Raising a lower bound with batches of operators: 7 electrons in 6 orbitals of CSe⁺ at 3.30 Å

CSe⁺, with its nuclei 3.30 Å apart along z. We keep 7 electrons in 6 localized ROHF/def2-TZVP orbitals of the doublet, and freeze the other 32. Filled in the mean field: 1 = s(Se), 2 = px(Se), 3 = σ(C–Se). Half filled: 4 = py(Se). Empty: 5 = px(C), 6 = py(C).

Let a_p and b_p remove an up and a down electron from orbital p, and E_pq = a_p†a_q + b_p†b_q. Then H = Σ h_pq E_pq + ½ Σ (pq|rs) (E_pq E_rs − δ_qr E_ps) is defined by these rounded integrals, with h_pq = h_qp and (pq|rs) = (qp|rs) = (rs|pq). Any others are set to zero. That can drop small repulsion integrals, apart from their mean field, which we add to h. With that and the rounding, this H is only a model of the active space. Energies are in millihartree.
h11 = −3212, h22 = −2654, h33 = −2106, h44 = −2671, h55 = −1860, h66 = −1860, h13 = −38, h25 = 17, h46 = 12
(11|11) = 496, (11|22) = 447, (11|33) = 213, (11|44) = 451, (11|55) = 156, (11|66) = 156, (22|22) = 442, (22|33) = 203, (22|44) = 396, (22|55) = 154, (22|66) = 154, (33|33) = 476, (33|44) = 203, (33|55) = 470, (33|66) = 470, (44|44) = 455, (44|55) = 154, (44|66) = 154, (55|55) = 609, (55|66) = 547, (66|66) = 609
(12|12) = 100, (13|13) = 13, (14|14) = 100, (23|23) = 4, (24|24) = 25, (34|34) = 4, (35|35) = 26, (36|36) = 26, (56|56) = 31
(11|13) = −3, (11|25) = −9, (11|46) = −6, (22|25) = −8, (22|46) = −5, (33|13) = 11, (33|25) = 6, (33|46) = 4, (44|13) = −2, (44|25) = −7, (44|46) = −7, (55|13) = 6, (55|25) = 9, (55|46) = 6, (66|13) = 6, (66|25) = 8, (66|46) = 7
(12|15) = −3, (12|35) = 2, (14|16) = −2, (14|36) = 2

E₀ is the lowest energy of this finite-basis H for 7 electrons with total spin 1/2. ⟨H⟩ is linear in the moments γ_pq = ⟨E_pq⟩ and Γ(pq|rs) = ⟨E_pq E_rs⟩ − δ_qr γ_ps, the spin-free one- and two-electron reduced density matrices (RDMs). As H is real, we can take the state to be real, with γ_pq = γ_qp and Γ(pq|rs) = Γ(rs|pq) = Γ(qp|sr). Minimizing ⟨H⟩ over all values of the moments that meet a chosen set of necessary conditions is a semidefinite program, and gives a lower bound (the variational 2-RDM method, or bootstrap).

Our operators are the excitations E_pq, the triplet excitations M_pq = √6 b_p†a_q, the singlet pairs S_pq = b_q a_p + b_p a_q, the triplet pairs T_pq = √6 a_q a_p, the hole pairs S† and T†, and c_p = √2 a_p and c†. The square roots only clear fractions. Averaging a state over all directions of its spin leaves γ and Γ unchanged, so we always do so, for trial states too. Then γ and Γ determine the averages of our operators' products, through ⟨a_p†a_q⟩ = γ_pq/2, ⟨a_p†b_r†b_s a_q⟩ = [2Γ(pq|rs) + Γ(ps|rq)]/6 and ⟨a_p†a_r†a_s a_q⟩ = [Γ(pq|rs) − Γ(ps|rq)]/6, and the same with a and b exchanged.

The N-representability conditions that we impose are:
- Sum rules, two for the number of electrons and one for the total spin: Σ γ_pp = 7, Σ_r Γ(pq|rr) = 6γ_pq and Σ Γ(pq|qp) = −12.
- The square O†O has ⟨O†O⟩ ≥ 0 for every real combination O of the operators in a chosen basis, so that their moment matrix ⟨A†B⟩ is positive semidefinite. It has a block for each type of operator, and the constant 1 counts as type E. Complete blocks give the P (S, T), Q (S†, T†) and G (E, M) conditions.

For a cubic operator O, the three-body terms cancel in the anticommutator {O†, O} = O†O + OO†, which we take as its square. So ⟨{O†, O}⟩ ≥ 0 is one more condition on the same moments (Erdahl). Cubic operators in the basis get blocks of their own, with entries ⟨{A†, B}⟩. The blocks Ec and Ma hold the products E_pq c_r (spin 1/2) and M_pq a_r (spin 3/2), and if complete they give the T2 condition. Sc and Ta hold S_pq c_r (spin 1/2) and T_pq a_r (spin 3/2), and give T1. Not all are independent, as S_pq c_r + S_qr c_p + S_rp c_q = 0.

This H is small enough to diagonalize, so we do that first. To make a trial state, we take the main kets of the exact lowest state, and optimize and round their amplitudes. This trial state, which we don't normalize, gives an upper bound. In its kets, pq creates the singlet pair a_p†b_q† + a_q†b_p†, pp creates a_p†b_p†, and a lone p creates a_p†.
ψ = 100|11 22 46 3⟩ + 42|11 22 36 4⟩ − 35|11 23 44 5⟩ − 21|11 35 44 2⟩ + 13|11 22 44 3⟩ − 2|22 33 46 1⟩ + |14 22 33 6⟩ − |22 33 44 1⟩ − |25 33 44 1⟩
Its energy is U ≈ −12038.510. The orbitals hold 2.00, 1.89, 1.00, 1.12, 0.11 and 0.88 electrons. By the gap we mean U minus the lower bound, and by a gain or loss a rise or fall of the lower bound. We also use E₀ to judge our progress and decide when to stop.

We start with every linear and quadratic operator in the basis. The bound is then −12040.716.

For a large molecule, one solve for each operator is too slow, so here we add batches of up to 6. A candidate is an operator or small group that would give its block a negative eigenvalue at the minimizer, and its square is that of the lowest eigenvector. In each round we shortlist up to 80 candidates, by cheap estimates that use ψ. Choices are made before rounding, and ties or very near ties are broken arbitrarily. Gains, losses and computed bounds follow from the rounded gaps, so a very small gain or loss shows as zero. Moments, matrix entries, weights and other diagnostics are each rounded from unrounded values, so they can disagree in the last digits, or show as zero when small. Numbers are computed in floating point unless they are called proved. Proved bounds are rounded outwards, and the windows between them come from the printed numbers. By the minimizer we mean the optimal moments, taken near their analytic centre if they aren't unique.

If a square averages to −v at the minimizer, forcing it up to zero should raise the bound by about kv²/2, where k is its stiffness. A new operator often gains more than that, since it allows other squares too. One extra solve gives the stiffness of every square: 1/k = gᵀ(∇²Φ)⁻¹g, where g is the gradient of that average with respect to the independent moments, and Φ = −μ Σ log det is the interior-point solver's barrier, summed over the blocks and scalar inequalities, at the central path's point with μ = gap/200.

Candidates can overlap, if they push the minimizer the same way. With C_ij = g_iᵀ(∇²Φ)⁻¹g_j, the overlap of two is C_ij/√(C_ii C_jj), and a batch's joint estimate is the maximum of w·v − wᵀCw/2 over weights w ≥ 0. We fill batches in several ways: by violation per operator, by estimate per operator, by whatever adds most to the joint estimate per operator, and by estimate within each of the two most promising blocks, if that gives a full batch that is new. To offset the factors √6, we divide the violations in blocks Ma and Ta by 1.5 before comparing them. We then solve again for each batch and keep the best. The gains of single candidates and pairs are shown only for comparison, and the pairs are mostly those with the lowest and highest overlaps.

The dual solution is a certificate: it writes ⟨H⟩ as the bound plus nonnegative terms, such as weighted squares. A term's slack is its value in ψ, so the slacks add up to the gap and show where the bound, or ψ, falls short. In a tight certificate, an operator's square can therefore have a large weight only if the operator nearly annihilates ψ. A certificate's split into squares isn't unique, so squares that we quote in different places can come from different splits.

Round 1. The gap is 2.206.
Terms with most slack, taking at most one from each block: the square of M46 + 0.46 M25 + 0.22 M13 + 0.07 M11 + … with weight 4.2 has 1.7.
The candidates in any of the batches:
add | lowest eigenvector of the enlarged matrix | eigenvalue −v | eigenvector's square in ψ | k | kv²/2 | gain
E22c3, E43c4, E63c6 | 0.8 E63c6 + 0.4 E43c4 + 0.3 E22c3 | −0.22 | 0.13 | 7.3 | 0.18 | 0.325
E34c5, E36c2 | 0.9 E36c2 − 0.3 E34c5 | −0.11 | 0.076 | 19 | 0.11 | 0.235
E34c6, E36c4 | 0.9 E36c4 − 0.4 E34c6 | −0.34 | 0.18 | 1.2 | 0.069 | 0.196
M33a4, M64a6 | 0.9 M64a6 + 0.3 M33a4 | −0.28 | 0.19 | 12 | 0.47 | 0.439
S34c6, S36c4 | 0.9 S36c4 − 0.4 S34c6 | −0.34 | 0.18 | 1.3 | 0.075 | 0.198
S36c4, S46c3 | S36c4 + 0.2 S46c3 | −0.20 | 0.050 | 5.8 | 0.12 | 0.198
T34a6 | T34a6 | −0.00070 | 0.00017 | 1.5 | <0.001 | 0.000
Some pairs of them:
one | other | overlap | gain from both
E22c3, E43c4, E63c6 | E34c6, E36c4 | 0.99 | 0.326
E34c5, E36c2 | T34a6 | −0.75 | 0.265
E34c6, E36c4 | S34c6, S36c4 | 0.99 | 0.198
S34c6, S36c4 | T34a6 | −0.77 | 0.223
The batches:
filled by | candidates | sum of estimates | joint estimate | gain
most violated | S34c6, S36c4; E34c6, E36c4; M33a4, M64a6 | 0.614 | 0.78 | 0.632
highest estimates | M33a4, M64a6; E22c3, E43c4, E63c6; T34a6 | 0.65 | 0.76 | 0.610
best joint estimate | M33a4, M64a6; E34c5, E36c2; S36c4, S46c3 | 0.70 | 1.1 | 0.744
We keep E34c5, E36c2, M33a4, M64a6, S36c4 and S46c3.

Round 2. The gap is 1.462.
Slack in each block or other part of the certificate, leaving out any that rounds to zero: E 0.09, M 0.50, S 0.25, S† 0.03, T† 0.02, Ec 0.19, Ma 0.38.
Terms with most slack: the square of M25 + 0.54 M46 + 0.13 M13 + 0.07 M22 + … with weight 1.9 has 0.43; the square of M64a6 + 0.35 M33a4 with weight 1.8 has 0.38.
The candidates in any of the batches:
add | eigenvector | −v | in ψ | k | kv²/2 | gain
E23c4, E53c6 | 0.7 E53c6 + 0.7 E23c4 + … | −0.18 | 0.50 | 1.2 | 0.019 | 0.014
E32c5, E35c2 | 0.7 E35c2 − 0.7 E32c5 | −0.48 | 0.089 | 0.64 | 0.074 | 0.059
E32c6, E35c4 | 0.7 E35c4 − 0.6 E32c6 + 0.5 E36c2 − 0.03 E34c5 | −0.42 | 0.32 | 1.1 | 0.10 | 0.154
E35c4 | 0.9 E36c2 + 0.4 E35c4 − 0.2 E34c5 | −0.038 | 0.12 | 61 | 0.044 | 0.058
M43a4, M63a6 | 0.9 M43a4 + 0.5 M63a6 | −0.39 | 0.001 | 0.72 | 0.055 | 0.041
M54a5 | 0.9 M64a6 + 0.3 M33a4 + 0.1 M54a5 | −0.017 | 0.16 | 200 | 0.029 | 0.033
S23c5, S35c2 | 0.7 S35c2 − 0.7 S23c5 − 0.2 S36c4 + … | −0.49 | 0.087 | 0.74 | 0.089 | 0.064
S23c6, S35c4, S36c2 | 0.7 S35c4 − 0.6 S23c6 + 0.4 S36c2 | −0.41 | 0.31 | 1.1 | 0.092 | 0.066
S25c3, S35c2 | 0.9 S35c2 + 0.4 S25c3 − 0.3 S36c4 + … | −0.22 | 0.023 | 4.8 | 0.12 | 0.064
S33c4 | S33c4 | −0.014 | 0.0047 | 12 | 0.001 | 0.002
Some pairs of them:
one | other | overlap | gain from both
E32c5, E35c2 | S23c5, S35c2 | 0.96 | 0.064
E32c6, E35c4 | S23c6, S35c4, S36c2 | 1.00 | 0.154
E35c4 | M43a4, M63a6 | −0.31 | 0.104
E35c4 | S23c5, S35c2 | −0.07 | 0.120
The batches:
filled by | candidates | sum of estimates | joint estimate | gain
most violated | S23c5, S35c2; E32c5, E35c2; E32c6, E35c4 | 0.263 | 0.10 | 0.156
highest estimates | S25c3, S35c2; E32c6, E35c4; E32c5, E35c2 | 0.294 | 0.11 | 0.156
best joint estimate | S25c3, S35c2; E35c4; M54a5; M43a4, M63a6 | 0.248 | 0.17 | 0.148
block Sc only | S25c3, S35c2; S23c6, S35c4, S36c2; S33c4 | 0.213 | 0.11 | 0.071
block Ec only | E32c6, E35c4; E32c5, E35c2; E23c4, E53c6 | 0.193 | 0.10 | 0.154
We keep E32c5, E32c6, E35c2, E35c4, S23c5 and S35c2. The new certificate has E32c6 in the square of E36c2 + 0.33 E35c4 − 0.22 E34c5 − 0.1 E32c6, with weight 1.8.

Round 3. The gap is 1.306.
The candidates in any of the batches:
add | eigenvector | −v | in ψ | k | kv²/2 | gain
E11c3, E43c4, E53c5, E63c6 | 0.8 E63c6 + 0.4 E43c4 + 0.4 E53c5 + 0.3 E11c3 + … | −0.073 | 0.10 | 110 | 0.29 | 0.303
E23c3 | E23c3 | −0.0053 | 0.00012 | 200 | 0.003 | 0.002
E36c5 | 0.9 E36c2 + 0.3 E35c4 − 0.2 E34c5 − 0.08 E36c5 + … | −0.0019 | 0.082 | 280 | 0.001 | 0.002
M22a3, M43a4, M53a5, M63a6 | 0.6 M43a4 − 0.5 M22a3 + 0.4 M63a6 + 0.4 M53a5 | −0.081 | 0.026 | 140 | 0.46 | 0.701
M22a4, M54a5 | 0.8 M64a6 + 0.5 M54a5 − 0.4 M22a4 + 0.2 M33a4 | −0.11 | 0.17 | 34 | 0.21 | 0.132
M54a5 | 0.9 M64a6 + 0.3 M33a4 + 0.2 M54a5 | −0.015 | 0.20 | 340 | 0.038 | 0.031
S33c2, S33c5 | 0.8 S33c5 + 0.5 S33c2 | −0.015 | 0.0029 | 11 | 0.001 | 0.002
S33c4 | S33c4 | −0.022 | 0.0047 | 13 | 0.003 | 0.002
T25a6 | T25a6 | −0.020 | 0.034 | 24 | 0.005 | 0.003
Some pairs of them:
one | other | overlap | gain from both
E11c3, E43c4, E53c5, E63c6 | M22a4, M54a5 | −0.33 | 0.317
E23c3 | S33c2, S33c5 | −0.46 | 0.007
E23c3 | S33c4 | 0.93 | 0.002
S33c4 | T25a6 | 0.97 | 0.003
The batches:
filled by | candidates | sum of estimates | joint estimate | gain
most violated | M22a4, M54a5; S33c4; T25a6; S33c2, S33c5 | 0.219 | 0.21 | 0.137
highest estimates | M22a3, M43a4, M53a5, M63a6; M22a4, M54a5 | 0.67 | 0.47 | 0.728
best joint estimate | M22a3, M43a4, M53a5, M63a6; T25a6; M54a5 | 0.503 | 0.56 | 0.715
block Ec only | E11c3, E43c4, E53c5, E63c6; E23c3; E36c5 | 0.294 | 0.36 | 0.305
We keep M22a3, M22a4, M43a4, M53a5, M54a5 and M63a6. To see why M43a4 and M63a6 go together, note that M43a4|11 22 46 3⟩ = −M63a6|11 22 46 3⟩ and M43a4|11 22 36 4⟩ = M63a6|11 22 46 3⟩. In ψ, |11 22 46 3⟩ and |11 22 36 4⟩ have amplitudes 100 and 42, so they cancel in M43a4 + 0.58 M63a6. Its square averages to 0.001 in ψ, against 1.2 for M43a4 alone. The new certificate has M63a6 in the square of M22a3 − 0.95 M43a4 − 0.66 M53a5 − 0.62 M63a6, with weight 4.9.

Round 4. The gap is 0.578.
Terms with most slack: the square of M64a6 + 0.46 M33a4 + 0.41 M54a5 − 0.24 M22a4 with weight 0.86 has 0.15; the square of S36 − 0.03 S16 + … with weight 8.2 has 0.12.
The candidates in any of the batches:
add | eigenvector | −v | in ψ | k | kv²/2 | gain
E22c6, E33c6, E43c3, E44c6 | 0.7 E43c3 + 0.6 E33c6 − 0.3 E44c6 − 0.2 E22c6 | −0.12 | 0.005 | 3.1 | 0.022 | 0.017
E43c2 | E36c2 − 0.2 E34c5 − 0.07 E43c2 + 0.04 E32c6 + … | −0.010 | 0.039 | 160 | 0.008 | 0.016
E63c5 | 0.9 E36c2 − 0.2 E34c5 + 0.2 E63c5 + 0.05 E35c4 + … | −0.0080 | 0.036 | 240 | 0.008 | 0.014
M32a5 | 0.6 M22a3 − 0.6 M43a4 − 0.4 M53a5 + 0.05 M32a5 + … | −0.00039 | 0.0061 | 8200 | 0.001 | 0.002
M33a6 | 0.8 M64a6 + 0.4 M33a4 + 0.3 M54a5 − 0.04 M33a6 + … | −0.0045 | 0.12 | 220 | 0.002 | 0.005
M34a6 | 0.6 M43a4 − 0.5 M22a3 + 0.4 M63a6 − 0.3 M34a6 + … | −0.017 | 0.0019 | 59 | 0.009 | 0.023
M43a6 | 0.6 M22a3 − 0.6 M43a4 − 0.4 M53a5 + 0.08 M43a6 + … | −0.0027 | 0.0087 | 520 | 0.002 | 0.007
M52a6 | 0.7 M64a6 + 0.5 M54a5 + 0.4 M33a4 + 0.2 M52a6 + … | −0.032 | 0.089 | 41 | 0.021 | 0.032
M63a4 | 0.6 M22a3 − 0.6 M43a4 − 0.4 M53a5 + 0.05 M63a4 + … | −0.0014 | 0.0076 | 1600 | 0.002 | 0.005
S15c2 | S35c2 − 0.2 S23c5 − 0.03 S15c2 | −0.00020 | 0.0011 | 1000 | <0.001 | 0.000
S16c4 | S36c4 + 0.2 S46c3 − 0.024 S16c4 + … | −0.00047 | 0.0093 | 180 | <0.001 | 0.000
S33c4, S44c6 | 0.8 S44c6 + 0.7 S33c4 | −0.19 | 0.002 | 0.85 | 0.015 | 0.014
S33c6, S66c4 | 0.9 S33c6 + 0.5 S66c4 | −0.16 | 0.002 | 1.1 | 0.014 | 0.014
Some pairs of them:
one | other | overlap | gain from both
E22c6, E33c6, E43c3, E44c6 | S15c2 | −0.01 | 0.018
E22c6, E33c6, E43c3, E44c6 | S33c6, S66c4 | 0.99 | 0.017
E43c2 | E63c5 | 0.99 | 0.016
M52a6 | S16c4 | −0.10 | 0.033
The batches:
filled by | candidates | sum of estimates | joint estimate | gain
most violated | S33c4, S44c6; S33c6, S66c4; M52a6; M34a6 | 0.059 | 0.039 | 0.056
highest estimates | M52a6; E43c2; M34a6; S33c4, S44c6; E63c5 | 0.061 | 0.038 | 0.057
best joint estimate | M52a6; M34a6; E22c6, E33c6, E43c3, E44c6 | 0.052 | 0.048 | 0.056
block Ma only | M52a6; M34a6; M33a6; M43a6; M63a4; M32a5 | 0.037 | 0.034 | 0.062
block Sc only | S33c4, S44c6; S33c6, S66c4; S15c2; S16c4 | 0.029 | 0.016 | 0.016
We keep M32a5, M33a6, M34a6, M43a6, M52a6 and M63a4.

Round 5. The gap is 0.516.
Slack by part: E 0.02, M 0.02, S 0.17, S† 0.03, T† 0.01, Ec 0.06, Ma 0.20, Sc 0.01.
The candidates in any of the batches:
add | eigenvector | −v | in ψ | k | kv²/2 | gain
E11c3, E33c3, E43c4, E63c6 | 0.8 E63c6 − 0.4 E33c3 + 0.3 E11c3 + 0.3 E43c4 + … | −0.0018 | 0.042 | 360 | 0.001 | 0.002
E36c5 | E36c2 − 0.2 E34c5 + 0.1 E35c4 − 0.08 E36c5 + … | −0.0017 | 0.027 | 420 | 0.001 | 0.003
E63c2 | E36c2 − 0.2 E34c5 + 0.09 E35c4 + 0.04 E63c2 + … | −0.00057 | 0.027 | 690 | <0.001 | 0.002
M41a4 | 0.6 M22a3 − 0.6 M43a4 − 0.4 M53a5 + 0.007 M41a4 + … | −0.00013 | 0.0046 | 45000 | <0.001 | 0.002
S15c2 | S35c2 − 0.2 S23c5 − 0.03 S15c2 | −0.00018 | 0.0017 | 750 | <0.001 | 0.001
S16c4 | S36c4 + 0.1 S46c3 − 0.024 S16c4 | −0.00047 | 0.0058 | 270 | <0.001 | 0.001
S16c4, S66c3 | S36c4 + 0.1 S46c3 − 0.03 S66c3 − 0.024 S16c4 + … | −0.0012 | 0.0061 | 250 | <0.001 | 0.002
S34c5, S35c4, S36c2 | S36c2 − 0.2 S34c5 + 0.1 S35c4 | −0.028 | 0.029 | 140 | 0.055 | 0.046
S34c5, S36c2 | S36c2 − 0.3 S34c5 | −0.022 | 0.037 | 140 | 0.034 | 0.024
S44c3 | S36c4 + 0.1 S46c3 − 0.06 S35c2 + 0.03 S44c3 + … | −0.00047 | 0.0065 | 260 | <0.001 | 0.001
S66c3 | S36c4 + 0.1 S46c3 − 0.03 S66c3 + … | −0.00072 | 0.0066 | 250 | <0.001 | 0.001
Some pairs of them:
one | other | overlap | gain from both
E11c3, E33c3, E43c4, E63c6 | S15c2 | −0.16 | 0.003
E11c3, E33c3, E43c4, E63c6 | S66c3 | 0.73 | 0.002
S16c4, S66c3 | S44c3 | 0.99 | 0.002
S44c3 | S66c3 | 0.99 | 0.001
The batches:
filled by | candidates | sum of estimates | joint estimate | gain
most violated | S34c5, S36c2; E36c5; S66c3; E63c2; S16c4 | 0.035 | 0.034 | 0.027
highest estimates | S34c5, S35c4, S36c2; E36c5; M41a4; E63c2 | 0.056 | 0.056 | 0.048
best joint estimate | S34c5, S35c4, S36c2; E36c5; M41a4; S15c2 | 0.056 | 0.057 | 0.048
block Sc only | S34c5, S35c4, S36c2; S16c4, S66c3; S44c3 | 0.055 | 0.054 | 0.047
block Ec only | E36c5; E11c3, E33c3, E43c4, E63c6; E63c2 | 0.002 | 0.001 | 0.007
We keep E36c5, M41a4, S15c2, S34c5, S35c4 and S36c2.

With 30 operators added, the bound is −12038.978 and the gap is 0.468. We stop here, because none of the batches that we try next would close even a twentieth of the gap.

Gains from completing one block: Ec → 0.400; Ma → 0.007; Sc → 0.018; Ta → 0.000.
Completing every cubic block would leave a gap of 0.066.

The sum-of-squares certificate for the conditions that we chose, rounded to rational numbers and verified in exact arithmetic, proves E₀ ≥ −12038.979. These are some of its main squares:
weight | operator | slack
141 | E44 + 0.99 E22 + 0.33 E11 − 3.45 + … | 0.014
5.4 | M22a3 − 0.96 M43a4 − 0.63 M53a5 − 0.61 M63a6 + … | 0.063
2.7 | S36c2 − 0.21 S34c5 + 0.08 S35c4 | 0.075
1.2 | S35c2 − 0.22 S23c5 − 0.03 S15c2 + … | 0.002
1.0 | S36c4 + 0.14 S46c3 | 0.005
0.74 | M64a6 + 0.6 M54a5 + 0.52 M33a4 + 0.19 M52a6 + … | 0.114
Since S35c2 takes an electron from the nearly empty px(C), and its adjoint puts an electron into the nearly full px(Se), both nearly annihilate ψ, and its square averages to only 0.0058 there.
Note that S36c4|11 22 46 3⟩ = −0.5 S46c3|11 22 46 3⟩ and S36c4|11 22 36 4⟩ = S46c3|11 22 46 3⟩. In ψ, |11 22 46 3⟩ and |11 22 36 4⟩ have amplitudes 100 and 42, so they cancel in S36c4 + 0.08 S46c3. Its square averages to 0.0019 in ψ, against 0.031 for S36c4 alone.
Note that M64a6|11 22 36 4⟩ = −M33a4|11 22 46 3⟩. These kets have amplitudes 42 and 100 in ψ, so they cancel in M64a6 + 0.42 M33a4. Its square averages to 0.17 in ψ, against 0.62 for M64a6 alone.

With the trial state, we have proved −12038.979 ≤ E₀ ≤ −12038.510, a window of 0.469. Our earlier diagonalization gave E₀ ≈ −12038.553, so the lower bound is off by 0.426 and the upper by 0.043.